Stability against breakup of a biexciton with hole masses 5 and 1.5 and electron masses 1.5 and 1

Four point charges move in continuous three-dimensional space, with H = Σ pᵢ²/2mᵢ + Σᵢ<ⱼ qᵢqⱼ/rᵢⱼ and ħ = 1. Particles 1 to 4 have charges +1, +1, −1, −1 and masses 5, 1.5, 1.5, 1. E is the bottom of the spectrum, at zero total momentum. Labels such as 13 name groups of particles. Is there a bound state, and by how much?

All bounds are rounded outwards (lower ones down, upper ones up), with T and the required −V rounded up. Percentages come from the printed numbers and, except the first trial function's, are rounded down.

By the HVZ theorem the continuum starts at the lowest breakup into two fragments. A trial energy proves binding only against lower bounds on those. A fragment with no attraction counts as 0, and a pair with attraction −g/r and ν = 1/mᵢ + 1/mⱼ has −g²/(2ν). Triples are bounded below by a verified local energy (Barta) or by their pairs. Upper bounds come from Gaussians or from their own breakups. Rounded outwards:
13: g = 1, ν = 13/15, energy [−0.57693, −0.57692]
14: g = 1, ν = 1.2, energy [−0.41667, −0.41666]
23: g = 1, ν = 4/3, energy −0.375
24: g = 1, ν = 5/3, energy −0.3
123: [−0.57780, −0.57692], not shown to be below its pair 13
124: [−0.41758, −0.41666], not shown to be below its pair 14
134: [−0.57788, −0.57692], not shown to be below its pair 13
234: [−0.37618, −0.37500], not shown to be below its pair 23

The breakups are:
fragments | their charges | energy
13 + 24 | 0, 0 | [−0.87693, −0.87692]
14 + 23 | 0, 0 | [−0.79167, −0.79166]
134 + 2 | −1, +1 | [−0.57788, −0.57692]
123 + 4 | +1, −1 | [−0.57780, −0.57692]
124 + 3 | +1, −1 | [−0.41758, −0.41666]
234 + 1 | −1, +1 | [−0.37618, −0.37500]
12 + 34 | +2, −2 | 0
The lowest is 13 + 24.

A first trial function is exp(−Σ aᵢⱼrᵢⱼ²), with a₁₃ = 0.38, a₁₄ = 0.0013, a₂₃ = 0.0011, a₂₄ = 0.10 and the rest zero. Its kinetic energy is (3/2)Σaν ≈ (3/2)(0.38 × 13/15 + 0.0013 × 1.2 + 0.0011 × 4/3 + 0.10 × 5/3) ≈ 0.749. Each ⟨1/r⟩ is √(8/(πΩ)), where Ω is the pair's resistance in a network of conductances aᵢⱼ: Ω₁₂ = 420.1, Ω₁₃ = 2.627, Ω₁₄ = 419.3, Ω₂₃ = 420.3, Ω₂₄ = 9.941, Ω₃₄ = 419.5. The potential energy is 0.07786 − 0.9846 − 0.07793 − 0.07784 − 0.5061 + 0.07791 ≈ −1.491. The total, about −0.742, is 15% short of −0.87693.

Sums of such Gaussians, with every aᵢⱼ locally optimized as a random search adds terms, under a growing cap on their widths, give in ball arithmetic the upper bounds U. Margins are relative, and rounded down.
Gaussians | U | margin below −0.87693 | seconds
1 | −0.740 | −15.7% | 0.07
3 | −0.846 | −3.53% | 0.3
8 | −0.872 | −0.563% | 0.8
20 | −0.87599 | −0.108% | 1.9
60 | −0.88121 | 0.488% | 3.5
200 | −0.88202 | 0.580% | 13
With one Gaussian, this search didn't improve on the function above.

U first passes −0.87693 with 60 Gaussians. The system is bound, by at least 0.00509. A separate splitting of H into triples gives E ≥ −0.9890, so the binding energy is at most 0.113.

In the last trial state (⟨1/r⟩ is rounded so as to raise the energy, and ⟨r⟩ is uncertified):
pairs | qᵢqⱼ | ⟨1/r⟩ | ⟨r⟩ | ⟨r⟩ of the pair alone
12 | +1 | 0.29653 | 5.12 | –
13 | −1 | 1.0558 | 1.49 | 1.30
14 | −1 | 0.37381 | 4.99 | 1.80
23 | −1 | 0.35288 | 5.05 | 2.00
24 | −1 | 0.56893 | 2.62 | 2.50
34 | +1 | 0.29097 | 5.28 | –
Its potential energy is thus V ≤ −1.7639, and its kinetic energy is found to be T ≤ 0.64347/m₁ + 0.20691/m₂ + 0.60689/m₃ + 0.21081/m₄. For other masses the same state, best dilated, gives E ≤ −V²/(4T). That proves binding if it's below each breakup whose fragments don't have opposite charges, since a 1/r tail binds any that do. For example:
change | T | E ≤ | those breakups ≥ | verdict
m₁ × 0.8 | 0.91422 | −0.8508 | −0.8455 (13 + 24) | bound
m₁ × 1.25 | 0.85630 | −0.9083 | −0.9049 (13 + 24) | bound
m₂ × 0.8 | 0.91653 | −0.8486 | −0.8497 (13 + 24) | undecided
m₂ × 1.25 | 0.85445 | −0.9103 | −0.9031 (13 + 24) | bound
m₃ × 0.8 | 0.98319 | −0.7911 | −0.7839 (13 + 24) | bound
m₃ × 1.25 | 0.80112 | −0.9709 | −0.9819 (13 + 24) | undecided
m₄ × 0.8 | 0.93474 | −0.8321 | −0.8378 (13 + 24) | undecided
m₄ × 1.25 | 0.83988 | −0.9261 | −0.9179 (13 + 24) | bound
At the original masses it's enough that −V ≥ 1.7590 > √(4 × 0.88204 × 0.87693). The repulsions add up to at most 0.5875 and can only raise thresholds, so they could all be 0.83% stronger.

Suppose that only one level of the trial state's symmetry lay below ρ = −0.87693, which isn't proved. With the state's variance of 0.0322 and ρ − U ≥ 0.00509, Temple's inequality would give E ≥ −0.882021 − 0.0322/0.00509 ≥ −7.21, no better than −0.9890. A further calculation, which weights the residual by the inverse kinetic energy (Lehmann and Goerisch), would give −0.8990. Without the hypothesis, this shows only that some level lies between that value and ρ.